The size of the ground state of the exponential well, from energies alone

In the continuum in three dimensions, H = −∇² + V(r) (ħ = 1, mass ½), with V(r) = −400e^(−r). Without its wavefunction, bound the ground state's kinetic energy ⟨T⟩, ⟨r²⟩, ⟨1/r⟩, the density at the origin, and the polarizability α, defined by the second-order shift −½αF² under a potential Fz. Each gap is relative to the middle of its interval.

Bounds are rounded outwards (lower ones down, upper ones up), and the least transition energy Δ is rounded down. Gaps and other percentages come from the printed numbers.

Validated node counts give −283.70415 < E < −283.70414 for the ground state, and put the lowest p level above −238.04317. So every dipole transition costs at least Δ = 45.6609. The Thomas–Reiche–Kuhn sum Σ(Eₙ − E)|⟨n|z|0⟩|² = 1 then gives ⟨r²⟩ ≤ 3/Δ ≤ 0.065702 and ⟨T⟩ ≥ 3Δ/4 ≥ 34.245 (Bertlmann–Martin).

For any f, the ground-state energy E(δ) of H + δf is concave in δ, with slope ⟨f⟩ at 0. So ⟨f⟩ lies between (E(δ) − E)/δ and (E − E(−δ))/δ, which need only lower bounds on E(±δ) and the upper bound on E. A numerical wavefunction was used to choose the size of δ, but any δ gives valid bounds.

For f = T, which changes the mass:
δ | E(δ) above | lower | E(−δ) above | upper | gap
0.1 | −280.301 | 34.0 | −287.367 | 36.7 | 7.6%
0.02 | −283.00415 | 34.99 | −284.41447 | 35.52 | 1.5%
0.004 | −283.56333 | 35.20 | −283.84537 | 35.31 | 0.31%

For f = r², H − δf is unbounded below, which gives no upper bound:
δ | E(δ) above | lower
50 | −280.56370 | 0.0628
10 | −283.05913 | 0.06450
2 | −283.57441 | 0.064865

For f = 1/r:
δ | E(δ) above | lower | E(−δ) above | upper | gap
1 | −278.147 | 5.55 | −289.460 | 5.76 | 3.7%
0.2 | −282.57718 | 5.634 | −284.83901 | 5.675 | 0.73%
0.04 | −283.47812 | 5.6505 | −283.93049 | 5.6588 | 0.15%

For f = V′ = 400e^(−r):
δ | E(δ) above | lower | E(−δ) above | upper | gap
0.005 | −282.10967 | 318.89 | −285.29927 | 319.03 | 0.044%
0.001 | −283.38520 | 318.940 | −284.02312 | 318.980 | 0.013%
0.0002 | −283.64036 | 318.90 | −283.76794 | 319.00 | 0.031%

From ⟨T⟩ ≤ 35.31, Heisenberg's inequality gives ⟨r²⟩ ≥ 2.25/⟨T⟩ ≥ 0.063721, and its Coulomb version gives ⟨1/r⟩ ≤ √⟨T⟩ ≤ 5.9423. The first is exact for a Gaussian and the second for an exponential. At the uncertified true values, ⟨T⟩ ≈ 35.255, ⟨r²⟩ ≈ 0.064963 and ⟨1/r⟩ ≈ 5.6545, these two inequalities miss by 1.8% and 5.0%, while the sum rule misses ⟨r²⟩ by 1.1% and ⟨T⟩ by 2.9%.

Altogether 0.064865 ≤ ⟨r²⟩ ≤ 0.065702. Since α = 2Σ|⟨n|z|0⟩|²/(Eₙ − E), Cauchy–Schwarz with the sum rule gives α ≥ ⟨r²⟩²/4.5 ≥ 0.000934 (Kirkwood), and replacing each denominator by Δ gives α ≤ 2⟨r²⟩/(3Δ) ≤ 0.000960. By Schwinger's identity, |ψ(0)|² = ⟨V′⟩/(4π) is between 25.3804 and 25.3837.

The same steps for other parameters, each with its own small δ:
- V = −3e^(−r) has Δ = 0.1334 and 0.1000 ≤ ⟨T⟩ ≤ 0.3252, so 6.918 ≤ ⟨r²⟩ ≤ 22.49, which miss the uncertified 9.3068 by 26% and 142%. Concavity gives ⟨r²⟩ ≥ 9.242, so 18.9 ≤ α ≤ 113.
- V = −10e^(−r) has Δ = 1.8483 and 1.386 ≤ ⟨T⟩ ≤ 1.634, so 1.376 ≤ ⟨r²⟩ ≤ 1.624, which miss the uncertified 1.4902 by 7.7% and 9.0%. Concavity gives ⟨r²⟩ ≥ 1.486, so 0.490 ≤ α ≤ 0.586.
- V = −25e^(−r) has Δ = 4.8404 and 3.630 ≤ ⟨T⟩ ≤ 3.935, so 0.5717 ≤ ⟨r²⟩ ≤ 0.6198, which miss the uncertified 0.59813 by 4.4% and 3.6%. Concavity gives ⟨r²⟩ ≥ 0.5961, so 0.0789 ≤ α ≤ 0.0854.
- V = −60e^(−r) has Δ = 10.448 and 7.836 ≤ ⟨T⟩ ≤ 8.26, so 0.2723 ≤ ⟨r²⟩ ≤ 0.2872, which miss the uncertified 0.28106 by 3.1% and 2.2%. Concavity gives ⟨r²⟩ ≥ 0.2801, so 0.0174 ≤ α ≤ 0.0184.
- V = −150e^(−r) has Δ = 21.77 and 16.32 ≤ ⟨T⟩ ≤ 16.98, so 0.1325 ≤ ⟨r²⟩ ≤ 0.1379, which miss the uncertified 0.13577 by 2.4% and 1.6%. Concavity gives ⟨r²⟩ ≥ 0.1354, so 0.00407 ≤ α ≤ 0.00423.